Bottom of the lowest band, from local energies, in a tetragonal lattice with space group P4₂/mnm

A particle in the infinite continuum has H = −∇² + V, where

V = −0.4 C₁ − 0.3 C₂ + 0.6 C₃
C₁ = cos 2z
C₂ = cos x cos z + cos y cos z
C₃ = sin x sin y cos z

The coordinates are the phases bᵢ·r of the cell's reciprocal basis, so ∇² = ∂x² + ∂y² + 0.25∂z², with energies in units of ħ²b₁²/2m. Reciprocal vectors G = (h, j, l) have integer entries, and |G|² = h² + j² + 0.25l². Bound the least energy E₀, which is measured from V's mean.

Bounds are rounded outwards (lower ones down, upper ones up). Percentages come from the printed numbers.

Term by term V ≥ −(0.4×1 + 0.3×2 + 0.6×1) = −1.6, and subdividing the cell proves V ≥ v = −1.16. To improve on E₀ ≥ −1.16, write H = (∇ + ∇S)†·(∇ + ∇S) + ε, with S real and periodic. Here ε = V + ∇²S − |∇S|² is the local energy of exp(−S). The first term is nonnegative and annihilates exp(−S), so min ε ≤ E₀ ≤ max ε (Barta).

Build S from C₁, C₂ and C₃. Each symmetrized wave C below has −∇²C = tC, so its coefficient in ∇Cᵢ·∇Cⱼ is that in CᵢCⱼ times (tᵢ + tⱼ − t)/2.

wave | t | size at most
C₁ | 1 | 1
C₂ | 1.25 | 2
C₃ | 2.25 | 1
C₄ = cos x cos y | 2 | 1
C₅ = cos x cos y cos 2z | 3 | 1
C₆ = cos x cos 3z + cos y cos 3z | 3.25 | 2
C₇ = cos 2x + cos 2y | 4 | 2
C₈ = cos 4z | 4 | 1
C₉ = sin x sin y cos 3z | 4.25 | 1
C₁₀ = sin 2x sin y + sin x sin 2y | 5 | 2
C₁₁ = cos 2x cos 2z + cos 2y cos 2z | 5 | 2
C₁₂ = sin 2x sin y cos 2z + sin x sin 2y cos 2z | 6 | 2
C₁₃ = cos 2x cos 2y | 8 | 1
C₁₄ = cos 2x cos 2y cos 2z | 9 | 1

C₁² = 1/2 + (1/2) C₈, so |∇C₁|² = 1/2 − (1/2) C₈
C₁C₂ = (1/2) C₂ + (1/2) C₆, so ∇C₁·∇C₂ = (1/4) C₂ − (1/4) C₆
C₁C₃ = (1/2) C₃ + (1/2) C₉, so ∇C₁·∇C₃ = (1/4) C₃ − (1/4) C₉
C₂² = 1/2 + (1/2) C₁ + C₄ + C₅ + (1/4) C₇ + (1/4) C₁₁, so |∇C₂|² = 5/8 + (3/8) C₁ + (1/4) C₄ − (1/4) C₅ − (3/16) C₇ − (5/16) C₁₁
C₂C₃ = (1/4) C₁₀ + (1/4) C₁₂, so ∇C₂·∇C₃ = −(3/16) C₁₀ − (5/16) C₁₂
C₃² = 1/8 + (1/8) C₁ − (1/8) C₇ − (1/8) C₁₁ + (1/8) C₁₃ + (1/8) C₁₄, so |∇C₃|² = 9/32 + (7/32) C₁ − (1/32) C₇ + (1/32) C₁₁ − (7/32) C₁₃ − (9/32) C₁₄

For S = s₁C₁ + s₂C₂ + s₃C₃, ε has mean −0.5 s₁² − 0.625 s₂² − 0.28125 s₃², and its terms include C₁ times −0.4 − s₁ − 0.375 s₂² − 0.21875 s₃², C₂ times −0.3 − 1.25 s₂ − 0.5 s₁s₂ and C₃ times 0.6 − 2.25 s₃ − 0.5 s₁s₃.

The coefficients −0.4, −0.24 and 4/15 would make ∇²S cancel V. Tuned for a term-by-term estimate, S = −0.15 C₁ − 0.25 C₂ + 0.27 C₃ gives
ε = −0.070815625 − 0.289384375 C₁ − 0.00625 C₂ + 0.01275 C₃ − 0.015625 C₄ + 0.015625 C₅ + 0.01875 C₆ + 0.013996875 C₇ + 0.01125 C₈ − 0.02025 C₉ − 0.0253125 C₁₀ + 0.017253125 C₁₁ − 0.0421875 C₁₂ + 0.015946875 C₁₃ + 0.020503125 C₁₄.
The waves add up to at most 0.6489 in size, so E₀ ≥ −0.720.

Tuned for the true minimum, S = −0.31 C₁ − 0.21 C₂ + 0.24 C₃ gives
ε = −0.0918125 − 0.1191375 C₁ − 0.07005 C₂ + 0.0972 C₃ − 0.011025 C₄ + 0.011025 C₅ + 0.03255 C₆ + 0.01006875 C₇ + 0.04805 C₈ − 0.0372 C₉ − 0.0189 C₁₀ + 0.01198125 C₁₁ − 0.0315 C₁₂ + 0.0126 C₁₃ + 0.0162 C₁₄.
Subdivision proves −0.275 ≤ ε ≤ 0.10 everywhere.

Since min ε is concave in S, it can be maximized numerically, and then proved by subdivision. The listed waves join S in order of their terms' sizes in the last ε above. The shortfall is measured from the upper end of −0.15720 ≤ E₀ ≤ −0.15719, which Ritz's method and a Schur complement give in 698 fully symmetric functions (the ground state is positive, so it has that symmetry).

waves in S | rounded coefficients of C₁, C₂, C₃ | E₀ ≥ | relative shortfall | time
C₁, C₂ and C₃ | −0.32, −0.22, 0.25 | −0.275 | 75% | 0.1 s
+ C₆, C₁₂ | −0.31, −0.24, 0.27 | −0.241 | 53% | 1.0 s
+ C₈, C₉, C₁₀ | −0.38, −0.26, 0.28 | −0.204 | 30% | 0.6 s
+ C₄, C₅, C₇, C₁₁, C₁₃, C₁₄ | −0.38, −0.26, 0.28 | −0.184 | 17% | 0.6 s
+ 14 more from the previous row's ε | −0.41, −0.27, 0.29 | −0.1643 | 4.5% | 1.2 s

Add one wave to C₁, C₂ and C₃ and optimize again, for six of the eleven others. C₆ with a rounded coefficient of 0.0031 gives E₀ ≥ −0.272 (removing 2.5% of the shortfall), C₈ with 0.0055 gives −0.265 (8.5%), C₁₀ with −0.0035 gives −0.264 (9.3%), C₁₁ with 0.0063 gives −0.268 (5.9%) and C₁₂ with −0.011 gives −0.245 (25%). C₉ removes little or nothing.

Second-order perturbation theory gives −0.4²×(1/2)/1 − 0.3²×(1/2)/1.25 − 0.6²×(1/8)/2.25 ≈ −0.1360, which is provably too high, by about 13% of |E₀|.